The second electron miniband of a CdZnSe/ZnSe superlattice with eight layers in 21.9 nm

At zero in-plane momentum, an electron's envelope u(z) has H = −(d/dz) p (d/dz) + V, with p = (38.1/m) meV nm² for a relative mass m. These model layers repeat without end:

layer | material | d (nm) | V (meV) | m
1 | ZnSe | 1.2 | 250 | 0.16
2 | Cd0.3Zn0.7Se | 5 | 0 | 0.14
3 | ZnSe | 2 | 250 | 0.16
4 | Cd0.3Zn0.7Se | 5 | 0 | 0.14
5 | Cd0.15Zn0.85Se | 2 | 120 | 0.15
6 | ZnSe | 1.2 | 250 | 0.16
7 | Cd0.3Zn0.7Se | 3.5 | 0 | 0.14
8 | Cd0.15Zn0.85Se | 2 | 120 | 0.15

Enclose miniband 2 for all Bloch vectors, in meV.

All bounds are rounded outwards (lower ones down, upper ones up). Widths, gaps and percentages come from the printed bounds.

A free (Neumann) cut lets u jump, so it can only lower the levels. A hard (Dirichlet) one forces u = 0, and can only raise them. Neither leaves any dependence on the Bloch vector. Cutting all eight interfaces leaves boxes with levels V + p(jπ/d)², from j = 0 if free and j = 1 if hard. Here p ≈ 238.1, 272.14, 238.1, 272.14, 254.0, 238.1, 272.14, 254.0 and pπ²/d² ≈ 1632, 107.4, 587.5, 107.4, 626.7, 1632, 219.3, 626.7. Rounded outwards, the free levels start 0, 0, 0 and the hard ones 108, 108, 220.

Cutting through the middles of layers 1, 3 and 6 leaves three wells.

between layers | lowest free levels ≥ | lowest hard levels ≤
1 and 3 | 37.9, 155.7 | 64.2, 256.4
3 and 6 | 40.3, 142.5 | 49.3, 186.4
6 and 1 | 53.0 | 83.4

Sorted, these put miniband 2 in [40.3, 64.2] and miniband 3 above 53.0, which doesn't separate them.

Each level is certified by a count. A layer's solution with end values u and w gives ⟨H − E⟩ = a(u² + w²) − 2buw, where q = √(|E − V|/p), a = pq cot qd and b = pq/sin qd (hyperbolic if E < V). Adding these forms gives an exact Schur complement, a cyclic matrix in which neighbouring interfaces couple by −b (the last by +b if u is antiperiodic). So the levels below E number Σ ⌊qd/π⌋, over layers with E > V, plus that matrix's negative pivots (Wittrick–Williams).

By Floquet theory the bottom of miniband 2 is the second antiperiodic level. At E = 50.1, with p and q unrounded in the later columns:

layer | E − V | q | qd | a | b
1 | −199.9 | 0.9162 | 1.099 | 272.62 | 163.46
2 | 50.1 | 0.4291 | 2.145 | −75.59 | 139.10
3 | −199.9 | 0.9162 | 1.832 | 229.64 | 71.66
4 | 50.1 | 0.4291 | 2.145 | −75.59 | 139.10
5 | −69.9 | 0.5246 | 1.049 | 170.50 | 106.38
6 | −199.9 | 0.9162 | 1.099 | 272.62 | 163.46
7 | 50.1 | 0.4291 | 1.502 | 8.08 | 117.05
8 | −69.9 | 0.5246 | 1.049 | 170.50 | 106.38

From the interface before layer 1, the diagonal is 443.12, 197.03, 154.05, 154.05, 94.91, 443.12, 280.70, 178.58 and the corner entry 106.38. These rounded entries have pivots 443, 137, 12.5, −255, 171, 377, 210, 3.9, of the same signs as the exact ones, so the count is 0 + 1 = 1 and the bottom is above 50.1.

The top of miniband 2 is the second periodic level. At E = 51.6:

layer | E − V | q | qd | a | b
1 | −198.4 | 0.9128 | 1.095 | 272.10 | 163.69
2 | 51.6 | 0.4354 | 2.177 | −82.19 | 144.21
3 | −198.4 | 0.9128 | 1.826 | 228.94 | 71.91
4 | 51.6 | 0.4354 | 2.177 | −82.19 | 144.21
5 | −68.4 | 0.5189 | 1.038 | 169.63 | 106.77
6 | −198.4 | 0.9128 | 1.095 | 272.10 | 163.69
7 | 51.6 | 0.4354 | 1.524 | 5.55 | 118.63
8 | −68.4 | 0.5189 | 1.038 | 169.63 | 106.77

From the interface before layer 1, the diagonal is 441.73, 189.91, 146.75, 146.75, 87.44, 441.73, 277.65, 175.18 and the corner entry −106.77. These rounded entries have pivots 442, 129, −14.1, 512, 46.8, 198, 143, −13.0, of the same signs as the exact ones, so the count is 0 + 2 = 2 and the top is below 51.6.

Bisecting on the same count gives the levels for each choice of cut:

cut at | bottom ≥ | top ≤ | excess over the last row's width | time
every interface | 0 | 108 | 7670% | –
every barrier | 40.3 | 64.2 | 1619% | 0.4 s
middle of layer 1 only | 46.1 | 59.6 | 871% | 0.1 s on average
middle of layer 2 only | 47.9 | 66.7 | 1253% | –
middle of layer 3 only | 45.20 | 52.90 | 454% | –
middle of layer 4 only | 44.1 | 67.0 | 1547% | –
middle of layer 5 only | 49.54 | 55.98 | 363% | –
middle of layer 6 only | 49.54 | 51.62 | 50% | –
middle of layer 7 only | 49.45 | 51.68 | 60% | –
middle of layer 8 only | 49.95 | 52.48 | 82% | –
no cut | 50.17 | 51.56 | – | 0.1 s

The free cut in layer 3 loses about 5.0 at the bottom. Adding γu² just after it and subtracting γu² just before it changes nothing in the uncut crystal, but makes the bound 49.32 at γ = −250, 50.17 at γ = −490 and 48.92 at γ = −980 meV nm. These γ are chosen from the uncut crystal's edge state, as about half, once and twice its p(du/dz)/u ≈ −492 there.

With no cut, the bottom is also at most 50.18 and the top at least 51.55, so the width lies in [1.37, 1.39]. Miniband 1 ends in [42.57, 42.58], so the gap below lies in [7.59, 7.61]. Miniband 3 starts in [67.47, 67.48], so the gap above lies in [15.91, 15.93].